Ising network of six spins with a mode that reaches one spin

With Pauli matrices X, Y, Z, and no cut-off on the quanta, whose energy is the unit,
H = h + a†a + gV(a + a†), g = 1.5,
h = 0.25(X₁ + X₂ + X₃ + X₄ + X₅ + X₆) + Z₁Z₂ + Z₂Z₃ + Z₂Z₅ + Z₃Z₄ + Z₃Z₆ + Z₄Z₅ + Z₄Z₆ + Z₅Z₆,
V = X₅.
Enclose the lowest energy E.

Bounds are rounded outwards (lower ones down, upper ones up). Gaps come from the printed numbers.

h has the lowest level −6.124. With |A|² = A†A, dropping |a + gV|² leaves h − 2.25V² ≥ −8.375, where
V² = 1.
The bound ignores the commutators
C = [h, V] = 2i(Z₂Y₅ + Z₄Y₅ + Y₅Z₆),
D = [V, C] = −4(Z₂Z₅ + Z₄Z₅ + Z₅Z₆),
C†C = 12 + 8(Z₂Z₄ + Z₂Z₆ + Z₄Z₆).

Eigenstates have ⟨[H, Va]⟩ = ⟨(C − V)a − gV²⟩ = 0. Adding cg times this and its adjoint turns the square into |a + g(1 − c)V − gcC|², and leaves h − g²[(1 + c²)V² − c(1 − c)D + c²C†C]. Its lowest level, a lower bound on E for any c, is at least −7.686 at c = 0.03, −7.340 at 0.05, −6.872 at 0.1, −7.750 at 0.15 and −10.007 at 0.2 (near the best of eleven values tried, 40 ms in all). For c = 0.1 the operator is
h − 2.2725V² + 0.2025D − 0.0225C†C = −2.5425 + 0.25(X₁ + X₂ + X₃ + X₄ + X₅ + X₆) + Z₁Z₂ + Z₂Z₃ + Z₃Z₄ + Z₃Z₆ − 0.18(Z₂Z₄ + Z₂Z₆) + 0.19(Z₂Z₅ + Z₄Z₅ + Z₅Z₆) + 0.82Z₄Z₆.

The adiabatic bound works with the coordinate q = (a + a†)/2 instead. The zero-point energy of an oscillator of frequency κ gives a†a ≥ (1 − κ²)q² − (1 − κ)/2, and what is left can be minimized at each q. The lowest level of h + 3qV is concave in q, so it lies above its chords, and its slope is at most 3 in size. At q = −1.75, −1.5, …, 1.75 it is at least −9.035, −8.39, −7.781, −7.224, −6.744, −6.374, −6.157, −6.125, −6.283, −6.606, −7.054, −7.588, −8.182, −8.817, −9.479. With κ = 0.15 the worst piece is −5.007 − 2.54q + 0.9775q² − 0.425, at q ≈ 1.299, so E ≥ −7.083. A finer and wider grid gives −7.080 at κ = 0.15, and a coherent state at q = 1.25 gives E ≤ −6.619.

Ritz gives −6.454 with 1 quantum, −6.582 with 2, −6.709 with 4 and −6.74488 with 8. From below, E ≥ x if every 64×64 pivot Fₙ = h + n − x − (n + 1)g²VFₙ₊₁⁻¹V is positive, where a completed square shows Fₙ ≥ n/2 for large n. With that and Ritz at 26 quanta, E is in [−6.7452004, −6.7452003] (0.2 s). Relative to the shift from h's level (≈ 0.621) the gaps are 262% (square), 20% (commutator) and 54% (adiabatic).

uncertified means | h | D | C†C
lowest level at c = 0 | −6.12 | 11.70 | 34.98
at c = 0.1 | −5.92 | 10.16 | 32.94
Ritz state, with ⟨a†a⟩ ≈ 1.0 | −5.35 | 7.75 | 32.97

As g varies, with the lower bounds on the left:
g | square | commutator (c) | adiabatic (κ) | E | coherent state
0.375 | −6.265 | −6.168 (0.1) | −6.183 (0.92) | [−6.147, −6.146] | −6.125
0.75 | −6.687 | −6.299 (0.1) | −6.306 (0.75) | [−6.219, −6.218] | −6.131
1.125 | −7.390 | −6.522 (0.1) | −6.536 (0.4) | [−6.372, −6.371] | −6.176
1.5 | −8.375 | −6.872 (0.1) | −7.080 (0.15) | [−6.746, −6.745] | −6.619
2.25 | −11.187 | −9.077 (0.05) | −9.514 (0.05) | [−9.045, −9.044] | −9.026
3 | −15.125 | −12.900 (0.03) | −13.335 (0.05) | [−12.842, −12.841] | −12.836